Testing a bound from the variance for a sextic single well

(a) A particle on the line has H = −d²/dx² + V with V = x⁶/4 + x³/4 (ħ²/2m = 1). E₀ is its lowest energy. The state ψ = φ = e^(−3x²/4) has mean energy η and variance σ². Let C = η − σ²/3, which is Temple's formula with the gap above φ in the harmonic problem whose lowest state is φ. Prove or refute the claim E₀ ≥ C.
(b) A particle on the line has H = −d²/dx² + V with V = x⁶ + x³/4 (ħ²/2m = 1). The state ψ = φ = e^(−x²) has mean energy η and variance σ². Let C = η − σ²/4, which is Temple's formula with the gap above φ in the harmonic problem whose lowest state is φ. The rest is as in (a).
(c) A particle on the line has H = −d²/dx² + V with V = 4x⁶ + x³/4 (ħ²/2m = 1). The state ψ = φ = e^(−3x²/2) has mean energy η and variance σ². Let C = η − σ²/6, which is Temple's formula with the gap above φ in the harmonic problem whose lowest state is φ. The rest is as in (a).

Bounds are rounded outwards (lower ones down, upper ones up), energy variances are rounded up, and in the proof C is rounded towards E₀. Percentages come from the rounded numbers as printed.

(a) For ψ = φ = e^(−3x²/4), (H − 1)ψ = (x⁶/4 + x³/4 − 9x²/4 + 1/2)φ. Averaging over the normalized φ², x is Gaussian with mean 0 and variance 1/3, so ⟨x²⟩ = 1/3, ⟨x³⟩ = 0, ⟨x⁴⟩ = 1/3, ⟨x⁵⟩ = 0, ⟨x⁶⟩ = 5/9, ⟨x⁸⟩ = 35/27, ⟨x⁹⟩ = 0 and ⟨x¹²⟩ = 385/27. Then
  (ψ, (H − 1)ψ) = ⟨x⁶/4 + x³/4 − 9x²/4 + 1/2⟩ = 5/36 − 3/4 + 1/2 = −1/9
  ‖(H − 1)ψ‖² = ⟨x¹²/16 + x⁹/8 − 9x⁸/8 + 5x⁶/16 − 9x⁵/8 + 81x⁴/16 + x³/4 − 9x²/4 + 1/4⟩ = 385/432 − 35/24 + 25/144 + 27/16 − 3/4 + 1/4 = 343/432
so η = 1 − 1/9 = 8/9 and σ² = 343/432 − (1/9)² = 1013/1296. So C = 8/9 − (1013/1296)/3 = 2443/3888 < 0.629. Temple's inequality would need a proof that the rest of the spectrum lies above 8/9 + 3 = 35/9.

For real W(x), integrating ‖ψ′ + Wψ‖² by parts gives H = A†A + U, with A = d/dx + W and U = V + W′ − W². As A†A ≥ 0, E₀ ≥ inf U, and a number lies under U if the difference can be written with no negative term. With W = kx³ + bx + a, U = (1/4 − k²)x⁶ − 2bkx⁴ + (1/4 − 2ak)x³ + (3k − b²)x² − 2abx + b − a², and inf U is largest near a = 0.133, b = 0.748 and k = 0.286. For W = x³/4 + 3x/4 + 1/8,
  W′ = 3x²/4 + 3/4 and W² = x⁶/16 + 3x⁴/8 + x³/16 + 9x²/16 + 3x/16 + 1/64
  U = 3x⁶/16 − 3x⁴/8 + 3x³/16 + 3x²/16 − 3x/16 + 47/64
  U − 2/3 = (x − 2/3)²[(3/16)(x² + 2x/3 − 2/3)² + (1/24)(x + 11/12)² + 689/429696] + (49/17904)(x + 289/126)² ≥ 0
so E₀ ≥ 2/3 > 0.666. That exceeds C, so the claim is true here.

Upper bound. The mean energy of any trial state is at least E₀. Take ψ = φ = e^(−2x²/3), so that ψ′/φ = −4x/3. Averaging over the normalized φ², x is Gaussian with mean 0 and variance 3/8, so ⟨x²⟩ = 3/8, ⟨x³⟩ = 0 and ⟨x⁶⟩ = 405/512. Then
  kinetic = ⟨16x²/9⟩ = 2/3
  potential = ⟨x⁶/4 + x³/4⟩ = 405/2048
and E₀ ≤ 2/3 + 405/2048 = 5311/6144 < 0.865.

So 0.666 ≤ E₀ ≤ 0.865, a gap of 23% of the zero-point energy (0.856). Numerically (uncertified) E₀ ≈ 0.7937. On the same scale the lower bound misses it by 15%, and the upper by 8.3%. C ≈ 0.6283 lies below the numerical E₀ by 19% of that scale. The next level is near 3.04, against η ≈ 0.889.

(b) For ψ = φ = e^(−x²), (H − 1)ψ = (x⁶ + x³/4 − 4x² + 1)φ. Averaging over the normalized φ², x is Gaussian with mean 0 and variance 1/4, so ⟨x²⟩ = 1/4, ⟨x³⟩ = 0, ⟨x⁴⟩ = 3/16, ⟨x⁵⟩ = 0, ⟨x⁶⟩ = 15/64, ⟨x⁸⟩ = 105/256, ⟨x⁹⟩ = 0 and ⟨x¹²⟩ = 10395/4096. Then
  (ψ, (H − 1)ψ) = ⟨x⁶ + x³/4 − 4x² + 1⟩ = 15/64 − 1 + 1 = 15/64
  ‖(H − 1)ψ‖² = ⟨x¹² + x⁹/2 − 8x⁸ + 33x⁶/16 − 2x⁵ + 16x⁴ + x³/2 − 8x² + 1⟩ = 10395/4096 − 105/32 + 495/1024 + 3 − 2 + 1 = 7127/4096
so η = 1 + 15/64 = 79/64 and σ² = 7127/4096 − (15/64)² = 3451/2048. So C = 79/64 − (3451/2048)/4 = 6661/8192 < 0.814. Temple's inequality would need a proof that the rest of the spectrum lies above 79/64 + 4 = 335/64.

With W = bx³ + ax, U = (1 − b²)x⁶ − 2abx⁴ + x³/4 + (3b − a²)x² + a, and inf U is largest near a = 0.998 and b = 0.579. For W = 7x³/12 + x,
  W′ = 7x²/4 + 1 and W² = 49x⁶/144 + 7x⁴/6 + x²
  U = 95x⁶/144 − 7x⁴/6 + x³/4 + 3x²/4 + 1
  U − 35/36 = 95x⁶/144 − 7x⁴/6 + x³/4 + 3x²/4 + 1/36 = (x + 1)²[(95/144)x²(x − 1)² + (1/36)(x − 1)² + x²/8] + x²/48 ≥ 0
so E₀ ≥ 35/36 > 0.972. That exceeds C, so the claim is true here.

Upper bound. Take ψ = φ = e^(−x²), so that ψ′/φ = −2x. Averaging over the normalized φ², x is Gaussian with mean 0 and variance 1/4, so ⟨x²⟩ = 1/4, ⟨x³⟩ = 0 and ⟨x⁶⟩ = 15/64. Then
  kinetic = ⟨4x²⟩ = 1
  potential = ⟨x⁶ + x³/4⟩ = 15/64
and E₀ ≤ 1 + 15/64 = 79/64 < 1.235.

So 0.972 ≤ E₀ ≤ 1.235, a gap of 23% of the zero-point energy (1.16). Numerically (uncertified) E₀ ≈ 1.1409. On the same scale the lower bound misses it by 15%, and the upper by 8.1%. C ≈ 0.8131 lies below the numerical E₀ by 28% of that scale. The next level is near 4.33, against η ≈ 1.23.

(c) For ψ = φ = e^(−3x²/2), (H − 2)ψ = (4x⁶ + x³/4 − 9x² + 1)φ. Averaging over the normalized φ², x is Gaussian with mean 0 and variance 1/6, so ⟨x²⟩ = 1/6, ⟨x³⟩ = 0, ⟨x⁴⟩ = 1/12, ⟨x⁵⟩ = 0, ⟨x⁶⟩ = 5/72, ⟨x⁸⟩ = 35/432, ⟨x⁹⟩ = 0 and ⟨x¹²⟩ = 385/1728. Then
  (ψ, (H − 2)ψ) = ⟨4x⁶ + x³/4 − 9x² + 1⟩ = 5/18 − 3/2 + 1 = −2/9
  ‖(H − 2)ψ‖² = ⟨16x¹² + 2x⁹ − 72x⁸ + 129x⁶/16 − 9x⁵/2 + 81x⁴ + x³/2 − 18x² + 1⟩ = 385/108 − 35/6 + 215/384 + 27/4 − 3 + 1 = 10511/3456
so η = 2 − 2/9 = 16/9 and σ² = 10511/3456 − (2/9)² < 3. Exactly, σ² = 31021/10368, so C = 16/9 − (31021/10368)/6 = 79571/62208 < 1.28. Temple's inequality would need a proof that the rest of the spectrum lies above 16/9 + 6 = 70/9.

With W = bx³ + ax, U = (4 − b²)x⁶ − 2abx⁴ + x³/4 + (3b − a²)x² + a, and inf U is largest near a = 1.47 and b = 1.16. For W = 5x³/4 + 23x/16,
  W′ = 15x²/4 + 23/16 and W² = 25x⁶/16 + 115x⁴/32 + 529x²/256
  U = 39x⁶/16 − 115x⁴/32 + x³/4 + 431x²/256 + 23/16
  U − 23/16 = 39x⁶/16 − 115x⁴/32 + x³/4 + 431x²/256 = (39/16)x²(x² − 3/4)² + (1/16)x²(x + 2)² + x²/16 ≥ 0
so E₀ ≥ 23/16 > 1.43. That exceeds C, so the claim is true here.

Upper bound. Take ψ = φ = e^(−3x²/2), so that ψ′/φ = −3x. Averaging over the normalized φ², x is Gaussian with mean 0 and variance 1/6, so ⟨x²⟩ = 1/6, ⟨x³⟩ = 0 and ⟨x⁶⟩ = 5/72. Then
  kinetic = ⟨9x²⟩ = 3/2
  potential = ⟨4x⁶ + x³/4⟩ = 5/18
and E₀ ≤ 3/2 + 5/18 = 16/9 < 1.78.

So 1.43 ≤ E₀ ≤ 1.78, a gap of 22% of the zero-point energy (1.62). Numerically (uncertified) E₀ ≈ 1.618. On the same scale the lower bound misses it by 12%, and the upper by 10%. C ≈ 1.279 lies below the numerical E₀ by 21% of that scale. The next level is near 6.13, against η ≈ 1.78.